A lower bound worked in full for the nitrosomethyl anion (H₂CNO⁻), (4e, 3o)

The model geometry is planar Cs, with these bond lengths in Å: C–N 1.31; N–O 1.28; C–H1 1.09; C–H2 1.10. Angles: O–N–C 119°, H1–C–N 119°, H2–C–N 122°. Dihedral: H1–C–N–O 180°. H is the Coulomb Hamiltonian of 4 electrons in the 3 natural orbitals of a ¹A′ CASSCF/def2-SVP solution, with 10 inner orbitals (10 a′) kept full.

Orbitals (Cs labels; main atomic weights):
1 (a″): π(N–O); O 2p 71%, N 2p 28%
2 (a″): mixed π; C 2p 64%, N 2p 22%
3 (a″): π*(C–N, N–O); N 2p 50%, C 2p 35%

With E_pq = Σ_σ a†_pσ a_qσ, and leaving out the constant energy of the nuclei and inner orbitals, H = Σ h_pq E_pq + ½ Σ (pq|rs)(E_pq E_rs − δ_qr E_ps). The integrals below, rounded to whole millihartrees (mEh), define this finite model, whose lower bounds say nothing about the continuum. Those not related to them by permutation symmetry are zero.
h₁₁ = −1484, h₂₂ = −1168, h₃₃ = −1002, h₁₂ = 43, h₁₃ = 9, h₂₃ = 131
(11|11) = 595, (22|22) = 436, (33|33) = 479, (11|22) = 347, (11|33) = 420, (22|33) = 432
(12|12) = 66, (13|13) = 96, (23|23) = 127
(11|12) = 73, (11|13) = −62, (11|23) = −125, (12|13) = −75, (12|22) = −35, (12|23) = −18, (12|33) = −33, (13|22) = 24, (13|23) = −7, (13|33) = 42, (22|23) = 36, (23|33) = −26

Enclose its lowest singlet energy E by a trial state and a certificate short enough to check.

Energy bounds are rounded outwards (lower ones down, upper ones up), and floors on eigenvalues are rounded down. Gaps come from the printed energies.

The determinant Φ with occupations |220⟩ has E₀ = 2h₁₁ + 2h₂₂ + (11|11) + (22|22) + 4(11|22) − 2(12|12) = −3017. These orthogonal functions have its spin:
E₃₂²Φ/2, with coupling to Φ (23|23) = 127, lies −2h₂₂ + 2h₃₃ − (22|22) + (33|33) − 4(11|22) + 4(11|33) + 2(12|12) − 2(13|13) = 607 above it
E₃₁²Φ/2, with coupling to Φ (13|13) = 96, lies −2h₁₁ + 2h₃₃ − (11|11) + (33|33) − 4(11|22) + 4(22|33) + 2(12|12) − 2(23|23) = 1066 above it
On Φ and these, H − E₀ has the lower triangle [0; 127, 607; 96, 66, 1066]. The coefficients 1, −0.19, −0.08 give E ≤ −3017 − 32.8785/1.0425 ≤ −3048.53. Full CI, which is numerically exact, gives E ≤ −3048.557, so the correlation energy E₀ − E is 31.557 mEh.

On 4 electrons, H is a sum over pairs of K = (h + h′)/3 + v, where h and h′ act on the pair's two electrons and v is their repulsion. A singlet has on average 3 singlet and 3 triplet pairs. Each costs at least K's lowest eigenvalue for its spin (the D condition). The normalized pair 11 has 2×(−1484)/3 + 595 = −394.3, and 12 has (−1484 − 1168)/3 + 347 ± 66. Here are K's blocks, as rounded lower triangles, each with a floor on its eigenvalues that was proved by exact elimination.
Singlet 11, 12, 13, 22, 23, 33: [−394.3; 123.5, −471.0; −83.4, −156.3, −312.7; 66.0, −29.2, −25.5, −342.7; −106.1, 9.0, −25.7, 112.7, −164.3; 96.0, −9.9, 63.6, 127.0, 25.0, −189.0] ≥ −619.6
Triplet 12, 13, 23: [−603.0; −6.3, −504.7; −45.0, −11.7, −418.3] ≥ −614.1
So E ≥ −3×619.6 − 3×614.1 = −3701.1, a gap of 2068% of the correlation energy.

Holes give the Q condition. The full shell has the Fock elements F₁₁ = −1484 + 595 + 2×347 − 66 + 2×420 − 96 = 483, F₂₂ = −1168 + 436 + 2×347 − 66 + 2×432 − 127 = 633, F₃₃ = −1002 + 479 + 2×420 − 96 + 2×432 − 127 = 958, F₁₂ = 22, F₁₃ = 55 and F₂₃ = −34, and the energy tr(h + F) = −1580. Its 2 holes have −F for h and the same repulsion, and form one singlet pair.
Singlet 11, 12, 13, 22, 23, 33: [−371.00; 72.12, −703.00; −165.46, −166.00, −925.00; 66.00, −80.61, −25.46, −830.00; −106.07, −49.00, −62.00, 98.99, −1032.00; 96.00, −9.90, −18.38, 127.00, 11.31, −1437.00] ≥ −1468.56
So E ≥ −1580 − 1468.56 = −3048.56, which is exact but for rounding, since any state of one pair is allowed.